Landau levels with both Rashba and Dresselhaus coupling

An electron in the continuum plane has H = ½π² + 0.6(σ_xπ_y − σ_yπ_x) + 0.1(σ_xπ_x − σ_yπ_y) + 0.25σ_z, with π = p + 0.25(−y, x) for a field B = 0.5, Pauli matrices σ and ħ = m = e = 1. With n the Landau index, the parity (−1)ⁿσ_z is conserved. Enclose E, the lowest Landau level of parity −1.

Bounds, including intermediate ones, are rounded outwards (lower ones down, upper ones up). Relative gaps and percentages come from the printed numbers.

The state (n, σ_z) has energy ½(n + ½) + 0.25σ_z. The Rashba term joins (n, ↑) to (n + 1, ↓), with the squared element 2·0.5·0.6²(n + 1) = 0.36(n + 1). The Dresselhaus term joins (n, ↓) to (n + 1, ↑), with 0.01(n + 1). The sector is a chain with energies aᵢ and bonds bᵢ from i to i + 1:
i | n, spin | aᵢ | bᵢ²
0 | 0, ↓ | 0 | 0.01
1 | 1, ↑ | 1 | 0.72
2 | 2, ↓ | 1 | 0.03
3 | 3, ↑ | 2 | 1.44
4 | 4, ↓ | 2 | 0.05
5 | 5, ↑ | 3 | 2.16
6 | 6, ↓ | 3 | 0.07
7 | 7, ↑ | 4 | 2.88

Completing the square on the lowering operator leaves 0.25 + 0.25 − 0.72 = −0.22 for ↑ and 0.25 − 0.25 − 0.02 = −0.02 for ↓, so H ≥ −0.22.

Cutting the chain gives upper bounds. For lower bounds, Cauchy–Schwarz trades each bond b of the tail for shifts −w and −b²/w of its two sites. If the tail then stays above ε, there are at most as many levels below ε as negative pivots dᵢ = aᵢ − ε − bᵢ²/dᵢ₊₁.

Keep 3 sites, with w alternating between 0.023 and 0.72 from b₂ on. Site 3 becomes 2 − 0.72 − 0.03/0.023 ≥ −0.0244, and site 4 becomes 2 − 0.023 − 1.44/0.72 ≥ −0.0230. Every two sites these rise by 0.13 and 0. At ε = −0.0315:
  d₂ = 1.0315 − 0.023 ≈ 1.0085
  d₁ = 1.0315 − 0.72/1.0085 ≈ 0.31757
  d₀ = 0.0315 − 0.01/0.31757 ≈ 0.000011
With no negative pivots, E ≥ −0.0315. The plain cut at ε = −0.0301 has
  d₂ = 1.0301
  d₁ = 1.0301 − 0.72/1.0301 ≈ 0.33114
  d₀ = 0.0301 − 0.01/0.33114 ≈ −0.000099
With one negative pivot, E ≤ −0.0301.

Keep 6 sites, with w alternating between 0.72 and 0.022 from b₅ on. Site 6 becomes 3 − 0.022 − 2.16/0.72 ≥ −0.0220000, and site 7 becomes 4 − 0.72 − 0.07/0.022 ≥ 0.0981818. Every two sites these rise by 0 and 0.091. At ε = −0.0314797:
  d₅ = 3.0314797 − 0.72 ≈ 2.31148
  d₄ = 2.0314797 − 0.05/2.31148 ≈ 2.0098485
  d₃ = 2.0314797 − 1.44/2.0098485 ≈ 1.3150078
  d₂ = 1.0314797 − 0.03/1.3150078 ≈ 1.00866615
  d₁ = 1.0314797 − 0.72/1.00866615 ≈ 0.31766572
  d₀ = 0.0314797 − 0.01/0.31766572 ≈ 0.000000068
With no negative pivots, E ≥ −0.0314797. The plain cut at ε = −0.0314777 has
  d₅ = 3.0314777
  d₄ = 2.0314777 − 0.05/3.03148 ≈ 2.0149841
  d₃ = 2.0314777 − 1.44/2.0149841 ≈ 1.31683186
  d₂ = 1.0314777 − 0.03/1.31683186 ≈ 1.008695748
  d₁ = 1.0314777 − 0.72/1.008695748 ≈ 0.317684664
  d₀ = 0.0314777 − 0.01/0.317684664 ≈ −0.000000055
With one negative pivot, E ≤ −0.0314777.

In exact arithmetic, with gaps relative to the cyclotron energy 0.5:
sites | first w | lower | upper | relative gap | seconds
1 | 0.033 | −0.034 | 0.001 | 0.070 | 0.03
2 | 0.72 | −0.033 | −0.009 | 0.048 | 0.04
3 | 0.023 | −0.0315 | −0.0301 | 0.0028 | 0.04
4 | 0.72 | −0.03149 | −0.03100 | 9.8e-4 | 0.03
5 | 0.022 | −0.0314798 | −0.0314717 | 1.6e-5 | 0.03
6 | 0.72 | −0.0314797 | −0.0314777 | 4.0e-6 | 0.03
8 | 0.72 | −0.0314796338 | −0.0314796306 | 6.4e-9 | 0.04

The eigenstate's weights on sites 0 to 5 are about 0.8541, 0.0846, 0.0599, 0.0010, 3.7e-4 and 3.5e-6 (uncertified). They give ⟨σ_z⟩ ≈ −0.829. Second-order perturbation theory from site 0 gives 0 − 0.01/1 ≈ −0.0100, which is above the best upper bound by 4.3% of 0.5.

The first three levels of each parity:
parity | level | lower | upper
+1 | 1 | −0.11084 | −0.11083
+1 | 2 | 0.44501 | 0.44502
+1 | 3 | 1.09878 | 1.09879
−1 | 1 | −0.03148 | −0.03147
−1 | 2 | 0.16598 | 0.16599
−1 | 3 | 0.78446 | 0.78447
The ground level has parity +1, and the first gap lies between 0.07935 and 0.07937, against 0.5 without spin–orbit coupling.